Covering a molecule with small reduced density matrices: 7 electrons in 7 orbitals of FeCH₂⁻ with its Fe–C bond stretched to 3.55 Å

FeCH₂⁻, with its Fe–C bond stretched from 1.83 to 3.55 Å. It lies in the yz plane. Bond lengths in Å: C–H4 1.09. We keep 7 electrons in 7 atom-centred combinations of ROHF/def2-SVP orbitals of the quartet, and freeze the other 28. They are 1 = sp(C→H4), 2 = s(H4), 3 = s(Fe), 4 = sp(C→Fe), 5 = dxy(Fe), 6 = d(Fe), 7 = dxz(Fe).

H = Σ h_pq E_pq + ½ Σ (pq|rs)(E_pq E_rs − δ_qr E_ps), where E_pq = a_p†a_q + b_p†b_q, and a and b annihilate up and down electrons. Our bounds are for this finite model, defined by these rounded integrals, with h_pq = h_qp, (pq|rs) = (qp|rs) = (rs|pq) and all others zero. All energies are in millihartree.
h11 = −1657, h22 = −1378, h33 = −1367, h44 = −1546, h55 = −2561, h66 = −2563, h77 = −2565, h12 = −427, h13 = 5, h14 = −115, h16 = 1, h23 = −11, h24 = 51, h26 = 1, h34 = 18, h36 = −29, h46 = 6
(11|11) = 804, (11|22) = 495, (11|33) = 151, (11|44) = 580, (11|55) = 143, (11|66) = 145, (11|77) = 145, (22|22) = 784, (22|33) = 125, (22|44) = 353, (22|55) = 122, (22|66) = 123, (22|77) = 123, (33|33) = 224, (33|44) = 168, (33|55) = 299, (33|66) = 300, (33|77) = 299, (44|44) = 612, (44|55) = 167, (44|66) = 170, (44|77) = 169, (55|55) = 871, (55|66) = 804, (55|77) = 805, (66|66) = 868, (66|77) = 804, (77|77) = 872
(12|12) = 13, (13|13) = 1, (14|14) = 65, (24|24) = 9, (34|34) = 5, (35|35) = 5, (36|36) = 6, (37|37) = 5, (56|56) = 33, (57|57) = 33, (67|67) = 33
(11|12) = 6, (11|13) = −2, (11|14) = −7, (11|23) = 1, (11|24) = −4, (11|34) = −30, (11|36) = 3, (11|46) = −1, (22|12) = 15, (22|13) = 3, (22|14) = −18, (22|23) = −5, (22|24) = −34, (22|34) = −11, (22|36) = 2, (33|12) = −1, (33|13) = −2, (33|14) = 7, (33|23) = 1, (33|24) = 5, (33|34) = −4, (33|36) = 2, (33|46) = −1, (44|12) = −11, (44|13) = −3, (44|14) = 18, (44|23) = 3, (44|24) = 17, (44|34) = −22, (44|36) = 4, (55|13) = −3, (55|14) = 8, (55|16) = −1, (55|23) = 1, (55|24) = 5, (55|26) = −1, (55|34) = −14, (55|36) = 7, (55|46) = −6, (66|13) = −3, (66|14) = 8, (66|16) = −1, (66|23) = 1, (66|24) = 6, (66|26) = −1, (66|34) = −14, (66|36) = 12, (66|46) = −7, (77|13) = −3, (77|14) = 8, (77|16) = −1, (77|23) = 1, (77|24) = 6, (77|26) = −1, (77|34) = −14, (77|36) = 14, (77|46) = −6
(12|13) = 1, (12|14) = −2, (12|24) = −4, (12|34) = 1, (13|14) = −8, (13|24) = −1, (14|23) = 1, (14|24) = 3, (14|34) = 1, (23|24) = 1, (35|45) = −1, (35|56) = −1, (36|46) = −1, (37|47) = −1, (37|67) = 2

We want to raise a lower bound on the energy E of the lowest quartet by treating small clusters of orbitals exactly. Which clusters should they be, and how much does it matter that they agree where they overlap? The variational 2-RDM (two-electron reduced density matrix) lower bound, or bootstrap, is a semidefinite program. Its unknowns are the one- and two-body moments (expectation values), and it minimizes ⟨H⟩ under conditions that the true state meets. The moments that it finds, the minimizer, need not be those of any state. They can be taken real, and averaged over spin rotations and the changes of orbitals' signs that leave H unchanged. For an open shell, averaging over rotations makes the program smaller but the bound weaker. We start with the sum rules ⟨N⟩ = 7, ⟨E_pq N⟩ = 7⟨E_pq⟩ and ⟨S²⟩ = 15/4, and with ⟨O†O⟩ ≥ 0 for every O that removes two electrons (the P condition), adds two (Q) or moves one (G). At each step we try several further conditions, and keep the cheapest that gains at least two thirds as much as the best.

For orbital 1, say, α1 = a1†a1, β1 = b1†b1, α1′ = 1 − α1, n1 = E11, q1 = n1 − 1, S1 is its spin, and s1 projects on single occupation. A configuration lists the number of electrons in each orbital. The upper bound comes from a trial state, here the lowest quartet eigenvector, at −8109.080. Its main configurations, with their weights rounded down, are 1111111 34.8%, 1120111 20.7%, 2011111 12.7%, 0211111 11.9%, 2020111 10.4%, 0220111 4.9%. Numbers are computed in floating point unless they are called proved. Proved bounds are rounded outwards. Unproved energies and gains can be off by 1 in their last digit, as we round them so that they add up. Working uses the printed numbers, an expectation value given without working uses the unrounded moments, and a 0 may be a small number rounded.

Step 1. P, Q and G give −8114.289, which leaves a gap of 5.209. We show a few of the moments, rounded, in units of 10⁻⁴. We mostly pick ones that differ a lot from the trial state's, or that a test below depends on.
moment | meaning | trial state | minimizer
q4q5 | excess electrons in sp(C→Fe) times excess electrons in dxy(Fe) | 0 | 37
S1·S2 | spin correlation of sp(C→H4) and s(H4) | −4266 | −4340
S2·S4 | spin correlation of s(H4) and sp(C→Fe) | −97 | −210
S2·S5 | spin correlation of s(H4) and dxy(Fe) | −2 | −235
S3·S5 | spin correlation of s(Fe) and dxy(Fe) | 517 | 929
S4·S6 | spin correlation of sp(C→Fe) and d(Fe) | −553 | −1006
E41² | a pair from sp(C→H4) to sp(C→Fe) | −158 | −268
Against the trial state, the minimizer changes the terms of H that move no electrons by −12.35. Among the others, it saves most on moving a pair from sp(C→H4) to sp(C→Fe) (−0.72), then an electron from sp(C→Fe) to d(Fe) (−0.29), then two electrons from sp(C→H4) to s(Fe) and sp(C→Fe) (−0.24).

Erdahl's T1 condition is ⟨O†O + OO†⟩ ≥ 0 for any sum O of products of three annihilators. The three-body terms cancel. T2 is like T1, but for products of a creator followed by two annihilators. The negative eigenvalues of the whole T1 matrix, over spin orbitals, add up to −3838 in those units, with most weight on products of the orbitals 345 (14%), 347 (11%), 124 (7%) and 346 (6%). Those of T2 add up to −12900, led by 5†34 (4%), 3†35 (3%), 3†34 (3%) and 7†34 (3%).

To find the numbered tests, we scan thousands of simple inequalities at the minimizer, and pick a few that it breaks, favouring short ones with a large estimated gain.

(1) An odd number of electrons in sp(C→H4), s(H4) and sp(C→Fe) leaves a net spin. With Y = q1 + q2 + q4 and T = S1 + S2 + S4, Y + 2Tz is odd, so its square is at least 1, and averaging over rotations gives 3Y² + 4T² ≥ 3.
⟨Y²⟩ = ⟨3 − s1 − s2 − s4 + 2 q1q2 + 2 q1q4 + 2 q2q4⟩ = 30000 − 5834 − 5935 − 6042 + 2(−4007) + 2(−760) + 2(492) = 3639
⟨T²⟩ = ⟨¾ s1 + ¾ s2 + ¾ s4 + 2 S1·S2 + 2 S1·S4 + 2 S2·S4⟩ = ¾(5834) + ¾(5935) + ¾(6042) + 2(−4340) + 2(188) + 2(−210) ≈ 4634
⟨3Y² + 4T² − 3⟩ = 3(3639) + 4(4634) − 30000 = −547, which is impossible. The trial state gives 1.6.

(2) This tests the spins and occupations of s(Fe), sp(C→Fe) and dxy(Fe) with the T2 operators u = E53a4 and v = E54a3, writing (u,v) for ⟨u†v + vu†⟩.
(u,u) = ⟨½ + ½ q3q4 − ½ q3q5 − ½ q4q5 − 2 S3·S5⟩ = 5000 + ½(−3825) − ½(−49) − ½(37) − 2(929) = 1235.5
(v,v) = ⟨½ + ½ q3q4 − ½ q3q5 − ½ q4q5 − 2 S4·S5⟩ = 5000 + ½(−3825) − ½(−49) − ½(37) − 2(−624) = 4341.5
(u,v) = ⟨−¼ − ¼ q3q4 + ¼ q3q5 + ¼ q4q5 − S3·S4 + S3·S5 + S4·S5⟩ = −2500 − ¼(−3825) + ¼(−49) + ¼(37) − (−4324) + 929 + (−624) ≈ 3082
For O = 2u − v, (O,O) = 4(1235.5) + 4341.5 − 4(3082) = −3044.5, which is impossible. The trial state gives 1178.

We can ask that a few orbitals have a positive reduced density matrix, with only the electron numbers and spins that the other orbitals can complete. Its higher moments are new unknowns, shared with any other condition on those orbitals.
A condition's cost is its number of Lagrange multipliers: one for an equation or inequality, and r(r + 1)/2 for each spin block with r rows, which makes 3724 for P, Q and G. Its least eigenvalue is that of its matrix at the current minimizer, in the moments' units, with a row for each distinct product of operators. Its gain is the rise in the bound when we add it and solve again. A density matrix has a row for each allowed state. Higher moments are chosen to make the least eigenvalue as large as possible, even where kept conditions share them.
We rank the small sets of orbitals by an estimate of their gain, and try the leading ones and a few others.
condition | cost | least eigenvalue | gain
density matrix of {1,2,3} | 103 | −4.2 | 1.589
density matrix of {1,2,4} | 103 | −3.1 | 3.051
density matrix of {2,3,4} | 103 | −3.9 | 0.729
density matrix of {2,4,7} | 103 | −1.7 | 0.004
density matrix of {3,4,5} | 103 | −27 | 0.129
We keep the density matrix of {1,2,4}, and the gap falls to 2.158.

T2′ extends T2 by letting each of its two squares add its own single annihilators, on any of the same orbitals, to O. Braces limit O to some orbitals. Doublet or quartet limits O to that spin. Three-positivity is ⟨O†O⟩ ≥ 0 for every O with terms of degree one and three, with the three-body moments as new unknowns.
How much of that density matrix was needed? Each of these follows from it, and is tried in its place.
condition | cost | least eigenvalue | gain | part of its gain
T1 on {1,2,4} | 37 | −43 | 2.871 | 94%
quartet T2 on {1,2,4} | 45 | −17 | 0.491 | 16%
density matrices of {1,2}, {1,4} and {2,4} | 45 | 0.68 | 0.000 | 0%
T2′ on {1,2,4} | 606 | −32 | 1.005 | 33%
T1 on {1,2,4} plus T2′ on {1,2,4} | 643 | – | 2.911 | 95%
three-positivity on {1,2,4} | 1094 | −31 | 3.034 | 99%

Step 2.
moment | meaning | trial state | minimizer
q5q7 | excess electrons in dxy(Fe) times excess electrons in dxz(Fe) | 0 | −20
S3·S5 | spin correlation of s(Fe) and dxy(Fe) | 517 | 866
S3·S7 | spin correlation of s(Fe) and dxz(Fe) | 518 | 857
S4·S6 | spin correlation of sp(C→Fe) and d(Fe) | −553 | −1065
E41 | an electron from sp(C→H4) to sp(C→Fe) | 1002 | 1033

(3) This tests the spins and occupations of s(Fe), sp(C→Fe) and dxz(Fe) with the T2 operators u = E73a4 and v = E74a3.
(u,u) = ⟨½ + ½ q3q4 − ½ q3q7 − ½ q4q7 − 2 S3·S7⟩ = 5000 + ½(−3743) − ½(9) − ½(29) − 2(857) = 1395.5
(v,v) = ⟨½ + ½ q3q4 − ½ q3q7 − ½ q4q7 − 2 S4·S7⟩ = 5000 + ½(−3743) − ½(9) − ½(29) − 2(−585) = 4279.5
(u,v) = ⟨−¼ − ¼ q3q4 + ¼ q3q7 + ¼ q4q7 − S3·S4 + S3·S7 + S4·S7⟩ = −2500 − ¼(−3743) + ¼(9) + ¼(29) − (−4402) + 857 + (−585) ≈ 3119
For O = 2u − v, (O,O) = 4(1395.5) + 4279.5 − 4(3119) = −2614.5, which is impossible. The trial state gives 1173.

(4) X = −q5 − q6 − q7, or 3 less the electrons in dxy(Fe), d(Fe) and dxz(Fe), takes integer values, so X² ≥ X.
⟨X⟩ = ⟨−q5 − q6 − q7⟩ = −(−23) − (−33) − (−34) = 90
⟨X²⟩ = ⟨3 − s5 − s6 − s7 + 2 q5q6 + 2 q5q7 + 2 q6q7⟩ = 30000 − 9976 − 9965 − 9965 + 2(1) + 2(−20) + 2(−17) = 22
⟨½X(X − 1)⟩ = ½(22) − ½(90) = −34, which is impossible. The trial state gives 0.8.

An independent density matrix keeps its higher moments to itself, which matters only if it has two or more orbitals in common with another.
condition | cost | least eigenvalue | gain if independent | gain
density matrix of {1,2,3} | 103 | −1.2 | 0.119 | 0.139
density matrix of {1,4,6} | 103 | −0.91 | 0.002 | 0.002
density matrix of {2,3,4} | 103 | −2.5 | 0.432 | 0.499
density matrix of {3,4,5} | 103 | −28 | – | 0.117
density matrix of {3,4,6} | 103 | −19 | – | 0.122
density matrix of {3,4,7} | 103 | −22 | – | 0.101
density matrix of {5,6,7} | 103 | −0.85 | – | 0.098
We keep the density matrix of {2,3,4}, and the gap falls to 1.659.

Step 3.
moment | meaning | trial state | minimizer
S2·S5 | spin correlation of s(H4) and dxy(Fe) | −2 | −184
S3·S5 | spin correlation of s(Fe) and dxy(Fe) | 517 | 857
S4·S5 | spin correlation of sp(C→Fe) and dxy(Fe) | −535 | −460
S4·S6 | spin correlation of sp(C→Fe) and d(Fe) | −553 | −1052
E42 | an electron from s(H4) to sp(C→Fe) | −501 | −535

The negative eigenvalues of T1 add up to −3572, led by 345 (16%), 347 (14%), 346 (14%) and 127 (5%). Those of T2 add up to −12983, led by 5†34 (4%), 7†34 (4%), 4†46 (4%) and 6†34 (4%).

(5) An odd number of electrons in s(Fe), sp(C→Fe) and dxy(Fe) leaves a net spin. With Y = q3 + q4 + q5 and T = S3 + S4 − S5, Y + 2Tz is odd, so 3Y² + 4T² ≥ 3.
⟨Y²⟩ = ⟨3 − s3 − s4 − s5 + 2 q3q4 + 2 q3q5 + 2 q4q5⟩ = 30000 − 6188 − 6139 − 9993 + 2(−3698) + 2(−19) + 2(0) = 246
⟨T²⟩ = ⟨¾ s3 + ¾ s4 + ¾ s5 + 2 S3·S4 − 2 S3·S5 − 2 S4·S5⟩ = ¾(6188) + ¾(6139) + ¾(9993) + 2(−4404) − 2(857) − 2(−460) = 7138
⟨3Y² + 4T² − 3⟩ = 3(246) + 4(7138) − 30000 = −710, which is impossible. The trial state gives 2322.

condition | cost | least eigenvalue | gain if independent | gain
density matrix of {1,2,3} | 103 | −0.54 | 0.041 | 0.113
density matrix of {2,4,5} | 103 | −0.56 | 0.003 | 0.003
density matrix of {3,4,5} | 103 | −28 | 0.131 | 0.131
density matrix of {3,4,6} | 103 | −22 | 0.127 | 0.130
density matrix of {3,4,7} | 103 | −26 | 0.114 | 0.115
We keep the density matrix of {3,4,5}, and the gap falls to 1.528.

Step 4.
moment | meaning | trial state | minimizer
q6 | excess electrons in d(Fe) | −7 | −25
q6q7 | excess electrons in d(Fe) times excess electrons in dxz(Fe) | 0 | −4
S3·S7 | spin correlation of s(Fe) and dxz(Fe) | 518 | 864
S4·S6 | spin correlation of sp(C→Fe) and d(Fe) | −553 | −856
E42 | an electron from s(H4) to sp(C→Fe) | −501 | −535
Against the trial state, the minimizer changes the terms of H that move no electrons by −3.10. Among the others, it saves most on moving an electron from s(H4) to sp(C→Fe) (−0.46), then an electron from sp(C→H4) to sp(C→Fe) (−0.42), then an electron from sp(C→Fe) to d(Fe) (−0.31).

(6) X = −q5 − q6 − 2 q7 takes integer values, so X² ≥ X.
⟨X⟩ = ⟨−q5 − q6 − 2 q7⟩ = −(−9) − (−25) − 2(−5) = 44
⟨X²⟩ = ⟨6 − s5 − s6 − 4 s7 + 2 q5q6 + 4 q5q7 + 4 q6q7⟩ = 60000 − 9990 − 9972 − 4(9994) + 2(−3) + 4(−4) + 4(−4) = 24
⟨½X(X − 1)⟩ = ½(24) − ½(44) = −10, which is impossible. The trial state gives 0.8.

condition | cost | least eigenvalue | gain if independent | gain
density matrix of {2,4,6} | 103 | −1.3 | 0.009 | 0.009
density matrix of {3,4,6} | 103 | −22 | 0.123 | 0.124
density matrix of {3,4,7} | 103 | −27 | 0.149 | 0.150
density matrix of {4,6,7} | 103 | −3.1 | – | 0.052
density matrix of {5,6,7} | 103 | −0.23 | – | 0.019
The last addition has raised the gain of the density matrix of {3,4,7} from 0.115 to 0.150. We keep the density matrix of {3,4,7}, and the gap falls to 1.378.

Step 5.
moment | meaning | trial state | minimizer
q4q6 | excess electrons in sp(C→Fe) times excess electrons in d(Fe) | −1 | 36
S2·S5 | spin correlation of s(H4) and dxy(Fe) | −2 | −106
S3·S6 | spin correlation of s(Fe) and d(Fe) | 528 | 847
E41 | an electron from sp(C→H4) to sp(C→Fe) | 1002 | 1020
E42 | an electron from s(H4) to sp(C→Fe) | −501 | −534

The negative eigenvalues of T1 add up to −1788, led by 346 (19%), 124 (6%), 347 (5%) and 125 (4%). Those of T2 add up to −6522, led by 6†34 (5%), 3†36 (5%), 3†34 (2%) and 3†46 (2%).

(7) This tests the spins and occupations of s(Fe), sp(C→Fe) and d(Fe) with the T2 operators u = a6†a3a4, v = b6†b3a4 and w = b6†a3b4.
(u,u) = ⟨α3α4α6′ + α3′α4′α6⟩ = ⟨¼ + ¼ q3q4 − ¼ q3q6 − ¼ q4q6 + ⅓ S3·S4 − ⅓ S3·S6 − ⅓ S4·S6⟩ = 53
(v,v) = ⟨β3α4β6′ + β3′α4′β6⟩ = ⟨¼ + ¼ q3q4 − ¼ q3q6 − ¼ q4q6 − ⅓ S3·S4 − ⅓ S3·S6 + ⅓ S4·S6⟩ = 2530
(w,w) = ⟨α3β4β6′ + α3′β4′β6⟩ = ⟨¼ + ¼ q3q4 − ¼ q3q6 − ¼ q4q6 − ⅓ S3·S4 + ⅓ S3·S6 − ⅓ S4·S6⟩ = 3539
(u,v) = ⟨a3†b6†b3a6⟩ = ⟨−⅔ S3·S6⟩ = −564
(u,w) = ⟨a4†b6†b4a6⟩ = ⟨−⅔ S4·S6⟩ = 444
(v,w) = ⟨−a3†b4†b3a4⟩ = ⟨⅔ S3·S4⟩ = −2921
For O = 3u + 2v + w, (O,O) = 9(53) + 4(2530) + 3539 + 12(−564) + 6(444) + 4(−2921) = −1652, which is impossible. The trial state gives 1181.

condition | cost | least eigenvalue | gain if independent | gain
density matrix of {1,3,7} | 103 | −0.41 | 0.000 | 0.000
density matrix of {3,4,6} | 103 | −21 | 0.217 | 0.218
density matrix of {3,5,6} | 103 | −2.4 | 0.069 | 0.070
density matrix of {4,6,7} | 103 | −2.7 | 0.033 | 0.033
The last addition has raised the gain of the density matrix of {3,4,6} from 0.124 to 0.218. We keep the density matrix of {3,4,6}, and the gap falls to 1.160.

These five additions cost 515. Leaving out each addition in turn would lose 2.167, 0.391, 0.272, 0.244 and 0.218. For comparison, P, Q and G would leave 0.732 with the density matrices of all triples at a cost of 3605, or 0.377 with all of T1 at a cost of 6958, or 0.049 with all of T2′ at a cost of 74781.

For the member of the multiplet with Sz = S, which S₊ annihilates, instead of the average over rotations, P, Q and G alone would cost 10675 and leave an energy gap of 1.409.

For the conditions that we kept, the Lagrange multipliers write H as a constant plus terms with nonnegative expectation values (a sum-of-squares certificate, too long to print). Rounding them and the trial state, checking in exact arithmetic and rounding the result outwards proves −8110.241 ≤ E ≤ −8109.079.
Evaluating the certificate in the trial state shows where the remaining gap is, rounded so as to add up: 0.103 in P, 0.134 in Q, 0.716 in G, 0.051 in the density matrix of {1,2,4}, 0.062 in the density matrix of {2,3,4}, 0.033 in the density matrix of {3,4,5}, 0.031 in the density matrix of {3,4,7} and 0.030 in the density matrix of {3,4,6}.